NH⁷⁺ at a bond length of 2, lowest δ state: from a local energy fitted at a few configurations to a proof

An electron moves around two fixed nuclei on the z axis: A, of charge 7, at z = −1, and B, of charge 1, at z = 1. Its distances are a from A and b from B. E is the lowest level with angular momentum 2 about the z axis. In atomic units, without the constant Coulomb energy between A and B,
  H = −∇²/2 + V, with V = −7/a − 1/b.
A large variational calculation gives E ≈ −3.15282 (computed), and the continuum for this symmetry starts at 0. The task is to prove a lower bound without a basis set.

Use the prolate spheroidal coordinates λ = (a + b)/2 and μ = (a − b)/2, and let p = λ² − μ², so that λ ≥ 1, −1 ≤ μ ≤ 1 and V = 6μ/p − 8λ/p. The lowest state is unique and has no nodes beyond those that its symmetry forces, so it is χ times a function of λ and μ, where χ = (x + iy)². As ∇²χ = 0, ∇²(χf) = χΔf, where Δf = ∇²f + 2∇χ·∇f/χ. Then
  |∇λ|² = (λ² − 1)/p, |∇μ|² = (1 − μ²)/p, ∇λ·∇μ = 0, Δλ = 6λ/p, Δμ = −6μ/p.

The local energy of φ = χ exp(−S) is
  W = Hφ/φ = V + ΔS/2 − |∇S|²/2.
For any state ψ of this form, integration by parts gives ⟨ψ|H − W|ψ⟩ = ∫|∇ψ − ψ∇φ/φ|²/2 ≥ 0, so E ≥ inf W (Barta's inequality). Here S must be finite inside the region. It may have cusps, but no kink across a surface, which would add a delta function to W. It is easy to choose the coefficients that maximize the lowest W on a sample of configurations, but that proves nothing, since the optimum tends to push W down wherever it is not sampled. So minimize W numerically to find a counterexample, a simple configuration where W is lower, add it to the sample, and optimize again. The coefficients are rounded one at a time, optimizing the rest again. Rounding can lower W a little. The final bound is a round number just below inf W, and its gap to E comes from the printed numbers. Where W can diverge, the constraint is that its leading coefficient is not negative. Limits are for ε → 0⁺.

Take S = αλ + βμ + γ ln(3 − μ²) + δμ⁵ + ηλ/(2 + λ), for which
  W = (3α − 8)λ/p + 3(2 − β)μ/p + 10δμ³(1 − μ²)/p − 15δμ⁵/p + 3ηλ/(p(2 + λ)) − η(λ² − 1)/(p(2 + λ)²) − 3ηλ²/(p(2 + λ)²) + ηλ(λ² − 1)/(p(2 + λ)³) − γ(1 − μ²)/(p(3 − μ²)) + 6γμ²/(p(3 − μ²)) − 2γμ²(1 − μ²)/(p(3 − μ²)²) − (α + η/(2 + λ) − ηλ/(2 + λ)²)²(λ² − 1)/(2p) − (1 − μ²)(β + 5δμ⁴ − 2γμ/(3 − μ²))²/(2p).
The last three terms of S were picked by scanning about 25 simple ones, with constants sized from the variational wave function. That scan already optimized S over all configurations, and proved E ≥ −3.1596 with
  S = 2.496λ + 2.097μ + 0.304 ln(3 − μ²) − 0.028μ⁵ − 0.4λ/(2 + λ).
Here the coefficients are found again from a sample, and the known optimum's gap to E sets how finely to round, and when to stop.

Begin with a sample of typical configurations, drawn at random from the variational wave function and moved to the nearest points of a coarse grid:
  λ = 2, μ = −0.5 (1.5 from A): W ≈ −5.0667 + 1.6α + 0.4β + 0.059504γ − 0.125δ + 0.175η − (0.63246α + 0.079057η)² − (0.31623β + 0.11499γ + 0.098821δ)²
  λ = 3, μ = 0 (in the midplane): W = −4α²/9 − 16αη/225 − β²/18 − 16η²/5625 + α − γ/27 + 74η/1125 − 8/3
  λ = 2, μ = −1 (on the axis, 1.0 from A): W = −α²/2 − αη/8 − η²/128 + 2α + β + γ + 5δ + 7η/32 − 22/3
  λ = 1.2, μ = −0.5 (0.70 from A): W ≈ −10.5882 + 3.02521α + 1.2605β + 0.187513γ − 0.393908δ + 0.568294η − (0.42997α + 0.0839785η)² − (0.561361β + 0.204131γ + 0.175425δ)²
  λ = 3, μ = −0.5 (2.5 from A): W ≈ −3.0857 + 1.0286α + 0.17143β + 0.025502γ − 0.053571δ + 0.067657η − (0.67612α + 0.05409η)² − (0.20702β + 0.07528γ + 0.064694δ)²
  λ = 1.5, μ = −0.5 (1.0 from A): W ≈ −7.5 + 2.25α + 0.75β + 0.11157γ − 0.23438δ + 0.33819η − (0.55902α + 0.091268η)² − (0.43301β + 0.15746γ + 0.13532δ)²

Round 1. The best coefficients for the sample are about η = 4.6, δ = 1.54, γ = −8.966, β = 3.864 and α = 1.4495, and the lowest W in it is then −2.8801. That is above the computed E, so W must be lower somewhere else.
A counterexample is λ = 1 + ε, μ = 1 (at B), where
  εW → 1.5α − 1.5β + 1.5γ − 7.5δ + η/3 − 1.
With these coefficients that is −28, so W → −∞. Add it to the sample.

Round 2. The best coefficients for the sample are about η = −0.407, δ = −0.027, γ = 0.263, β = 2.135 and α = 2.4948, and the lowest W in it is then −3.1561.
A counterexample is λ = 1, μ = 0.98 (between A and B, 0.020 from B), where
  W ≈ −53.5354 + 75.7576α − 74.2424β + 70.3929γ − 332.982δ + 16.835η − (0.707107β − 0.67951γ + 3.26106δ)².
With these coefficients that is −3.936. Add it to the sample.

Round 3. The best coefficients for the sample are about η = −0.406, δ = −0.028, γ = 0.269, β = 2.134 and α = 2.495, and the lowest W in it is then −3.1566.
A counterexample is λ = 1, μ = 0.9 (between A and B, 0.10 from B), where
  W ≈ −13.6842 + 15.7895α − 14.2105β + 10.8855γ − 39.3276δ + 3.50877η − (0.707107β − 0.581184γ + 2.31966δ)².
With these coefficients that is −3.668. Add it to the sample.

Round 4. The best coefficients for the sample are about η = −0.405, δ = −0.021, γ = 0.278, β = 2.09 and α = 2.4955, and the lowest W in it is then −3.1578.
A counterexample is λ = 1, μ = 0.8 (between A and B, 0.20 from B), where
  W ≈ −8.88889 + 8.33333α − 6.66667β + 3.86623γ − 8.53333δ + 1.85185η − (0.707107β − 0.479394γ + 1.44815δ)².
With these coefficients that is −3.2494. Add it to the sample.

Round 5. The best coefficients for the sample are about η = −0.405, δ = −0.014, γ = 0.269, β = 2.063 and α = 2.4955, and the lowest W in it is then −3.1578.
A counterexample is λ = 1, μ = −0.97 (between A and B, 0.030 from A), where
  W ≈ −233.841 + 50.7614α + 49.2386β + 45.4611γ + 208.826δ + 11.2803η − (0.707107β + 0.666207γ + 3.12998δ)².
With these coefficients that is −3.391. Add it to the sample.

Round 6. The best coefficients for the sample are about η = −0.4, δ = −0.014, γ = 0.271, β = 2.0654 and α = 2.4951, and the lowest W in it is then −3.1583.
A counterexample is λ = 1, μ = −0.9 (between A and B, 0.10 from A), where
  W ≈ −70.526 + 15.789α + 14.211β + 10.885γ + 39.328δ + 3.5088η − (0.70711β + 0.58118γ + 2.3197δ)².
With these coefficients that is −3.297. Add it to the sample.

Round 7. The best coefficients for the sample are about η = −0.404, δ = −0.023, γ = 0.288, β = 2.0886 and α = 2.4957, and the lowest W in it is then −3.1584.
A counterexample is λ = 1, μ = 0.74 (between A and B, 0.26 from B), where
  W ≈ −7.86914 + 6.6313α − 4.90716β + 2.37156γ − 3.30521δ + 1.47362η − (0.707107β − 0.426732γ + 1.06019δ)².
With these coefficients that is −3.1726. Add it to the sample.

Round 8. The best coefficients for the sample are about η = −0.4, δ = −0.023, γ = 0.29, β = 2.087 and α = 2.4952, and the lowest W in it is then −3.1586.
A counterexample is λ = 1, μ = −0.7 (between A and B, 0.30 from A), where
  W ≈ −23.9216 + 5.88235α + 4.11765β + 1.74274γ + 1.51324δ + 1.30719η − (0.707107β + 0.394402γ + 0.848882δ)².
With these coefficients that is −3.1694. Add it to the sample.

Round 9. The best coefficients for the sample are about η = −0.4, δ = −0.0245, γ = 0.293, β = 2.091 and α = 2.4954, and the lowest W in it is then −3.1587.
A counterexample is λ = 1.2, μ = −0.6 (0.60 from A), where
  W ≈ −12.2222 + 3.33333α + 1.66667β + 0.471891γ − 0.2δ + 0.626175η − (0.451335α + 0.0881515η)² − (0.544331β + 0.247423γ + 0.352727δ)².
With these coefficients that is −3.1617. Add it to the sample.

Round 10. The best coefficients for the sample are about η = −0.4, δ = −0.026, γ = 0.297, β = 2.0947 and α = 2.4956, and the lowest W in it is then −3.1589.
A counterexample is λ = 1, μ = 0.7 (between A and B, 0.30 from B), where
  W ≈ −7.45098 + 5.88235α − 4.11765β + 1.74274γ − 1.51324δ + 1.30719η − (0.707107β − 0.394402γ + 0.848882δ)².
With these coefficients that is −3.1630. Add it to the sample.

Round 11. The best coefficients for the sample are about η = −0.4, δ = −0.026, γ = 0.297, β = 2.0942 and α = 2.4958, and the lowest W in it is then −3.1590.
A counterexample is λ = 1.2, μ = 0.7 (0.50 from B), where
  W ≈ −5.68421 + 3.78947α − 2.21053β + 0.935574γ − 0.812368δ + 0.711863η − (0.481227α + 0.0939896η)² − (0.518094β − 0.288977γ + 0.621971δ)².
With these coefficients that is −3.1614. Add it to the sample.

Round 12. The best coefficients for the sample are about η = −0.4, δ = −0.026, γ = 0.298, β = 2.0939 and α = 2.4958, and the lowest W in it is then −3.1590.
No configuration is much lower now. With S = 2.4958λ + 2.0939μ + 0.298 ln(3 − μ²) − 0.026μ⁵ − 0.4λ/(2 + λ), the inequality W ≥ −3.1598, with its denominators cleared, was verified rigorously for all configurations by Bernstein subdivision. That proves E ≥ −3.1598, which leaves a gap of 0.0070 to the computed E. This bound is worse than the −3.1596 that the scan had already proved. Without rounding, the lowest W in the sample could reach −3.1589 (computed). So no coefficients can give more than about that, and the rest of the gap needs more terms.